A local energy with a node for a cosh-type well in two-dimensional hyperbolic space

(a) A particle in two-dimensional hyperbolic space of curvature −1 has H = −∇² + V with V = (1/2) cosh⁴r + cosh²r − 12 sech⁴r (ħ²/2m = 1), where r is the distance from a fixed point. E₀ < E₁ < … are its levels among radial states. Bound the excited level E₁.
(b) As in (a), with V = (1/2) cosh⁴r + cosh²r − 20 sech⁴r.

Bounds are rounded outwards (lower ones down, upper ones up). Gaps and percentages come from the rounded numbers as printed.

(a) Here ∇²ψ = ψ″ + ψ′ coth r, with weight sinh r. Put y = sech²r ∈ (0, 1], so that y′ = −2y tanh r, tanh²r = 1 − y and V = 1/(2y²) + 1/y − 12y².

Let ξ = P exp(−∫W dr) have one node. States that vanish at ξ's node form a subspace of codimension one, on which Barta's argument works on each side, so E₁ ≥ inf U with U = Hξ/ξ = V + div W − W² + (2WP′ − ∇²P)/P and div W = W′ + W coth r. W is chosen to cancel the pole, and primes mean d/dr.

Take P = y − 3/4 and W = (5/2) tanh r. Then
  2WP′ − ∇²P = 16y² − 12y = 16y(y − 3/4)
  V + div W − W² = 1/(2y²) + 1/y − 15/4 + 35y/4 − 12y²
  U = 1/(2y²) + 1/y − 15/4 + 99y/4 − 12y²
  y²(U − 19/2) = 1/2 + y − 53y²/4 + 99y³/4 − 12y⁴ = y(y − 1/2)²(51/4 − 12y) + (5/2)(y − 7/16)² + 11/512 ≥ 0
so E₁ ≥ 19/2 = 9.5.

Upper bound. The eigenvalues of H on any two-dimensional subspace, its Ritz values, lie above E₀ and E₁ in turn. Take φ = sech⁴r and the orthogonal χ = (y − 7/9)φ. Matrix elements are taken as (g, Hh) = ∫(g′h′ + Vgh). Averaging over the normalized φ², ⟨yⁿ⁺¹⟩/⟨yⁿ⟩ = (2n + 7)/(2n + 9), so ⟨1/y²⟩ = 7/3, ⟨1/y⟩ = 7/5, ⟨y⟩ = 7/9, ⟨y²⟩ = 7/11, ⟨y³⟩ = 7/13 and ⟨y⁴⟩ = 7/15. Then
  (φ, Hφ) = ⟨1/(2y²) + 1/y + 16 − 16y − 12y²⟩ = 7/6 + 7/5 + 16 − 112/9 − 84/11 = −1499/990
  (φ, Hχ) = ⟨−7/(18y²) − 5/(18y) − 103/9 + 328y/9 − 44y²/3 − 12y³⟩ = −49/54 − 7/18 − 103/9 + 2296/81 − 28/3 − 84/13 = −200/1053
  (χ, Hχ) = ⟨49/(162y²) − 14/(81y) + 1397/162 − 3727y/81 + 1784y²/27 − 52y³/3 − 12y⁴⟩ = 343/486 − 98/405 + 1397/162 − 26089/729 + 12488/297 − 28/3 − 28/5 = 16586/40095
  ‖χ‖² = ⟨49/81 − 14y/9 + y²⟩ = 49/81 − 98/81 + 7/11 = 28/891
The Ritz values solve (E + 1499/990)(E − 8293/630) = 110000/95823, so E₀ ≤ 897/154 − √((25429/3465)² + 110000/95823) < −1.5 and E₁ ≤ 897/154 + √((25429/3465)² + 110000/95823) < 13.3.

So 9.5 ≤ E₁ ≤ 13.3, a gap of 28% of the spacing E₁ − E₀ (13.8). Numerically (uncertified) E₁ ≈ 12.17. On the same scale the lower bound misses it by 19%, and the upper by 8.2%.

(b) Put y = sech²r ∈ (0, 1], so that y′ = −2y tanh r, tanh²r = 1 − y and V = 1/(2y²) + 1/y − 20y².

Take P = y − 4/5 and W = (7/2) tanh r. Then
  2WP′ − ∇²P = 20y² − 16y = 20y(y − 4/5)
  V + div W − W² = 1/(2y²) + 1/y − 35/4 + 63y/4 − 20y²
  U = 1/(2y²) + 1/y − 35/4 + 143y/4 − 20y²
  y²(U − 47/6) = 1/2 + y − 199y²/12 + 143y³/4 − 20y⁴ = (y − 2/5)²[(1 − y)(1/4 + 20y) + 8/5] + (17/30)(y − 3/5)² ≥ 0
so E₁ ≥ 47/6 > 7.83.

Upper bound. Take φ = (sech r)^(9/2) and the orthogonal χ = (y − 4/5)φ. Averaging over the normalized φ², ⟨yⁿ⁺¹⟩/⟨yⁿ⟩ = (n + 4)/(n + 5), so ⟨1/y²⟩ = 2, ⟨1/y⟩ = 4/3, ⟨y⟩ = 4/5, ⟨y²⟩ = 2/3, ⟨y³⟩ = 4/7 and ⟨y⁴⟩ = 1/2. Then
  (φ, Hφ) = ⟨1/(2y²) + 1/y + 81/4 − 81y/4 − 20y²⟩ = 1 + 4/3 + 81/4 − 81/5 − 40/3 = −139/20
  (φ, Hχ) = ⟨−2/(5y²) − 3/(10y) − 76/5 + 909y/20 − 53y²/4 − 20y³⟩ = −4/5 − 2/5 − 76/5 + 909/25 − 53/6 − 80/7 = −317/1050
  (χ, Hχ) = ⟨8/(25y²) − 4/(25y) + 593/50 − 1469y/25 + 305y²/4 − 41y³/4 − 20y⁴⟩ = 16/25 − 16/75 + 593/50 − 5876/125 + 305/6 − 41/7 − 10 = 223/875
  ‖χ‖² = ⟨16/25 − 8y/5 + y²⟩ = 16/25 − 32/25 + 2/3 = 2/75
The Ritz values solve (E + 139/20)(E − 669/70) = 100489/29400, so E₀ ≤ 73/56 − √((2311/280)² + 100489/29400) < −7.15 and E₁ ≤ 73/56 + √((2311/280)² + 100489/29400) < 9.77.

So 7.83 ≤ E₁ ≤ 9.77, a gap of 12% of the spacing E₁ − E₀ (16.4). Numerically (uncertified) E₁ ≈ 9.255. On the same scale the lower bound misses it by 8.7%, and the upper by 3.1%.